TM gap above band 3 of a hexagonal photonic crystal of round rods, with plane group p3

Light in the plane of an infinite crystal obeys −∇²E = (2πν)² εE, for the field perpendicular to the plane, where ν is 1 over the vacuum wavelength. The cell is spanned by two unit vectors 120° apart. With centres in fractional coordinates, ε = 12 in discs of radius 0.08 centred at (0.35, 0.05), (0.7, 0.65) and (0.95, 0.3); and ε = 2 elsewhere. Bound max ν₃(k) and min ν₄(k) over the Brillouin zone.

Bounds, including that on |k|, are rounded outwards (lower ones down, upper ones up). So are the percentages that bound gap/midgap, which come from the printed bounds on ν.

Wave vectors are listed in the reciprocal basis, so exp(2πi G·r) is periodic for integers G = (h, j), and |G|² = (4/3)[h² + hj + j²]. The discs fill f = 3×π×0.08²/(√3/2) ≈ 0.0696499 of the cell. So ε has mean 2.696 and Fourier coefficients 10 × f F S, where F = 2J₁(x)/x at x = 2π|G| × radius, and S is the mean of exp(−2πi G·r) over the centres. These are the first few, with each entry calculated from unrounded values:

G | G² | x | F | S | coefficient
(1, 0) | 4/3 | 0.58 | 0.958 | 0.018 + 0.150i | 0.012 + 0.100i
(1, 1) | 4 | 1.01 | 0.879 | −0.466 − 0.799i | −0.285 − 0.489i
(2, 0) | 16/3 | 1.16 | 0.841 | −0.103 + 0.317i | −0.060 + 0.186i
(1, 2) | 28/3 | 1.54 | 0.733 | −0.301 | −0.153
(2, 1) | 28/3 | 1.54 | 0.733 | 0.420 − 0.087i | 0.214 − 0.044i
(3, 0) | 12 | 1.74 | 0.666 | 0.783 − 0.029i | 0.363 − 0.014i
(2, 2) | 16 | 2.01 | 0.573 | −0.333 + 0.634i | −0.133 + 0.253i

Write [g] for a function's matrix in the kept plane waves. Ritz's method, with [ε], gives upper bounds. By Cauchy–Schwarz, multiplication by a positive g is at least the operator that is [1/g]⁻¹ on those waves and 0 on the rest. Apply that to g = c − ε, with a constant c > 12. The omitted waves then decouple and see ε = c. So replacing [ε] by c − [1/g]⁻¹ gives lower bounds, so long as each omitted wave has |k + G|² ≥ cν².

Symmetry and time reversal leave 1/6 of the zone, a triangle with corners Γ = (0, 0), K′ = (2/3, −1/3) and K = (1/3, 1/3). There |k| ≤ 0.667, so c = (least omitted |G| − 0.667)²/0.82², rounded down, serves up to ν = 0.82. Where a coarse search puts the edges:

waves | next G² | c | ν₃ at Γ | ν₄ at M = (1/2, 0) | time
13 | 16/3 | 4.01 | ≤ 0.583, no lower bound | ≤ 0.685, no lower bound | 3 ms
43 | 52/3 | 18.1 | [0.508, 0.556] | [0.660, 0.682] | 7 ms
121 | 48 | 58.3 | [0.5450, 0.5493] | [0.6776, 0.6794] | 59 ms
349 | 388/3 | 170 | [0.54812, 0.54900] | [0.67872, 0.67903] | 0.99 s

With 349 waves, the symmetry points and corners have:

k | vacuum ν² | ν₃ | ν₄
Γ | 0, 4/3 (×6) | [0.548, 0.549] | [0.768, 0.769]
M = (1/2, 0) | 1/3 (×2), 1 (×2) | [0.514, 0.516] | [0.678, 0.680]
K′ | 4/9 (×3), 16/9 (×3) | [0.406, 0.407] | [0.726, 0.728]

The quadratic form is convex in k. So on a triangle, the top Ritz value in the centre's three lowest states is greatest at a corner, and bounds ν₃ from above. Five triangles give ν₃ ≤ 0.5826:

corners | its ν there
Γ, (1/3, −1/6), (1/6, 1/6) | 0.5826, 0.5376, 0.5376
(1/6, 1/6), (1/3, −1/6), (1/3, 1/12) | 0.5227, 0.5521, 0.5152
(1/6, 1/6), (1/3, 1/12), K | 0.5084, 0.5185, 0.4141
(1/3, −1/6), (1/2, 0), K | 0.5755, 0.5216, 0.4785
(1/3, −1/6), K′, (1/2, 0) | 0.5118, 0.4167, 0.5467

For ν₄, take the lower-bound form, replace it by its tangent in k at the centre, and add a large penalty, of rank three, on its own three lowest states there. The least eigenvalue is then at most ν₄², and concave in k, so it's least at a corner. Five triangles give ν₄ ≥ 0.6445:

corners | its ν there
Γ, (1/3, −1/6), (1/6, 1/6) | 0.7464, 0.6819, 0.6821
(1/6, 1/6), (1/3, −1/6), (1/3, 1/12) | 0.6963, 0.6739, 0.6845
(1/6, 1/6), (1/3, 1/12), K | 0.7038, 0.6828, 0.7132
(1/3, −1/6), (1/2, 0), K | 0.6446, 0.6706, 0.6744
(1/3, −1/6), K′, (1/2, 0) | 0.6984, 0.7131, 0.6445

Now bisect the worst cell repeatedly, each half keeping its parent's bound if that is better.

triangles | max ν₃ ≤ | min ν₄ ≥ | gap/midgap ≥ | time
1 + 1 | 0.6408 | 0.6137 | not proved | 0.3 s
5 + 5 | 0.5826 | 0.6445 | 10.0% | 2.1 s
20 + 20 | 0.5492 | 0.6739 | 20.3% | 8.9 s
80 + 80 | 0.5490 | 0.6787 | 21.1% | 39 s

So 0.5490 < ν < 0.6787 has no TM mode. Conversely ν₃ ≥ 0.54812 at Γ and ν₄ ≤ 0.67903 at M = (1/2, 0), which encloses both edges and limits the ratio to 21.4%. Before rounding, the cutoff's uncertainty in those two levels makes up nearly all of the enclosures' combined width. Those two Ritz states hold 72% and 12% of their electric energy where ε = 12.

TE modes fill this gap: band 3 runs from below 0.451 at K′ to above 0.75 at Γ.

With 151 waves and other sizes:

radius | max ν₃ | min ν₄
0.065 | [0.596, 0.603] | [0.690, 0.692]
0.075 | [0.560, 0.566] | [0.682, 0.684]
0.085 | [0.528, 0.534] | [0.671, 0.674]
0.095 | [0.501, 0.507] | [0.658, 0.662]

Raising ε anywhere lowers every frequency, so 0.603 < ν < 0.658 stays free of TM modes even if each radius errs independently by up to 0.015.